Four-photon Rabi model with a Kerr term: can a converged truncation be trusted?

A doublet (σz = ±1, σ₊ = σ₋† = |↑⟩⟨↓|) couples to an untruncated oscillator a. In units of a's quantum,
H = a†a + 2.5σz + 0.003a†²a² + 0.002(a⁴ + a†⁴)(σ₊ + σ₋).
Among the states that H connects to |0,↓⟩ (no quanta), the lowest level seems to settle when a few are kept. Is that plateau the sector's ground energy?

Bounds are rounded outwards (lower ones down, upper ones up).

a⁴σ₊ annihilates |0,↓⟩, and a†⁴σ₊ and a†⁴σ₋ alternately generate |0,↓⟩, |4,↑⟩, |8,↓⟩, |12,↑⟩, |16,↓⟩, …. In this chain d(n) = ⟨n|H|n⟩ and β(n) = ⟨n−1|H|n⟩², counting sites from 0.
|8j,↓⟩: d(2j) = 8j − 2.5 + 0.003(8j)(8j−1) = 0.192j² + 7.976j − 2.5, β(2j) = 0.000004(8j)(8j−1)(8j−2)(8j−3).
|8j+4,↑⟩: d(2j+1) = (8j+4) + 2.5 + 0.003(8j+4)(8j+3) = 0.192j² + 8.168j + 6.536, β(2j+1) = 0.000004(8j+4)(8j+3)(8j+2)(8j+1).
Thus d = −2.5, 6.536, 5.668, 14.896, 14.22, 23.64, 23.156, 32.768, … and β = 0, 0.000096, 0.00672, 0.04752, 0.17472, 0.46512, 1.020096, 1.9656, ….

Cut after sites 1, 2, 3, 4, 6 and 8, the chain gives the upper bounds −2.50001062, −2.50001062, −2.50001062, −2.50001062, −2.50001062 and −2.50001062.

Further along, a flat wave of alternating sign has about this energy:
n | (d(n) + d(n+1))/2 | β(n+1) | β(n+2) | mean d minus both √β
4 | 18.93 | 0.46512 | 1.020096 | 17.2
20 | 101.938 | 185.232096 | 223.86144 | 73.4
100 | 885.618 | 104982.480096 | 109218.35232 | 231
400 | 9296.418 | 26378598.720096 | 26642961.06912 | −1001
2000 | 200074.018 | 16404488961.600096 | 16437312290.11872 | −56214

Far out, d grows as 0.192j² and √β as 0.128j². Put the amplitudes 1, −1, … on the 6 sites from n = 2j, which have five links between them. The energy is (Σd − 2Σ√β)/6:
j | Σd | Σ√β ≥ | energy ≤
50 | 5479.26 | 1685.4 | 351.5
250 | 84746.46 | 40421.4 | 650.7
500 | 313430.46 | 160841.4 | −1375.3
1000 | 1202798.46 | 641681.4 | −13427.3
5000 | 29053742.46 | 16008401.4 | −493843.3
Its leading term is (0.192 − 10·0.128/6)j² ≈ −0.0213j², which tends to −∞. So H has no lower bound in this sector, and −2.50001062 is not a ground-state energy.

Longer cuts give −2.50001062 after site 180, −152.95 after site 300 and −3073 after site 600.